Diffusion coefficient of a generalized exclusion process with up to 3 particles a site

Each site of an infinite chain holds 0 to 3 particles. Strings of adjacent sites change at these rates:
10 ⇌ 01: 2 both ways
11 ⇌ 02: 2 both ways
12 ⇌ 03: 1 both ways
20 ⇌ 11: 2 both ways
21 ⇌ 12: 1 both ways
22 ⇌ 13: 3 both ways
30 ⇌ 21: 1 both ways
31 ⇌ 22: 3 both ways
32 ⇌ 23: 2 both ways
In equilibrium the sites are independent, and 0, 1, 2, 3 have probabilities 1/4, 1/4, 1/4, 1/4. Particles are conserved, so there is no gap: if nothing else is conserved, hydrodynamics predicts that a wave of small wave number k relaxes at the rate Dk². Bound the Green–Kubo coefficient D.

Bounds are rounded outwards (lower ones down, upper ones up). Percentages come from the printed bounds, and the one after “at least” is rounded down.

The density is 3/2, and the particle number's variance per site is χ = 5/4. By the Varadhan–Spohn formula, Dχ is the infimum of ΣPc(d + δG)². The sum is over the forward moves, of probability P, rate c and particle displacement d, and δG is the change in any weighted count G of local patterns. G = 0 gives Dχ ≤ (1/16)(2) + (1/16)(2) + (1/16) + (1/16)(2) + (1/16) + (1/16)(3) + (1/16) + (1/16)(3) + (1/16)(2) = 17/16, so D ≤ 17/20.

Upper bounds. Let N count a pattern, with * for any site. Scaling one count optimally removes b²/A, where b = ΣPc·d·δG and A = ΣPc·δG². For G = N(13) − N(31), the flux Pc splits by (d, δG) as (1, −2): 3/256, (1, −1): 21/128, (1, 0): 141/256, (1, 1): 21/64, (1, 2): 1/128. The distinct gains from a pattern of up to 2 sites that contains no 0, alone or less its mirror image:
G | b | A | D ≤
N(12) | −1/64 | 51/128 | 0.8496
N(13) | 5/64 | 15/32 | 0.8396
N(23) | 1/32 | 35/128 | 0.8472
N(12) − N(21) | −1/32 | 41/64 | 0.8488
N(13) − N(31) | 5/32 | 73/128 | 0.8158
N(23) − N(32) | 1/16 | 69/128 | 0.8443
Together, N(13) − N(31) and N(23) − N(32) have A = [[73,−46], [−46,69]]/128 and b = (5/32, 1/16). The weights −A⁻¹b = (−76/127, −0.515) remove b·A⁻¹b, and give D ≤ 0.7495.

Lower bounds. Take other reversible rates a, of either sign, on the same moves, such that forward minus backward rates in a window equal h(window less its last site) − h(window less its first). Then ΣPa·δG = 0 for every G, and Cauchy–Schwarz gives Dχ ≥ (ΣPad)²/Σ(Pa²/c).
With each rule padded to 2 sites, take a = 3 for 10→01, 3 for 11→02, 7 for 12→03, 3 for 20→11, 7 for 21→12, 4 for 22→13, 7 for 30→21, 4 for 31→22, 4 for 32→23. Then h = 3[1] + 3[2] + 7[3], where brackets test a pattern. So Dχ ≥ (21/8)²/(1075/96), and D ≥ 0.4922.

Optimizing over all patterns, or all such rates, within a window:
sites | independent choices of a | D ≥ | D ≤ | seconds
2 | 3 | 0.4927 | 0.7491 | 0.01
3 | 3 | 0.4927 | 0.7402 | 0.07
4 | 24 | 0.7152 | 0.7386 | 1
5 | 78 | 0.7222 | – | 1

So 0.7222 ≤ D ≤ 0.7386, a width of 2.2% of the upper bound. The uncorrelated estimate G = 0 is too high by at least 15%. With the same rates at other densities (a on 4 sites, G on 3):
density | bound from G = 0 | D ≥ | D ≤
51/410 | 1.583 | 1.576 | 1.578
9/20 | 1.086 | 1.030 | 1.040
51/20 | 1.250 | 1.198 | 1.208
1179/410 | 1.722 | 1.715 | 1.717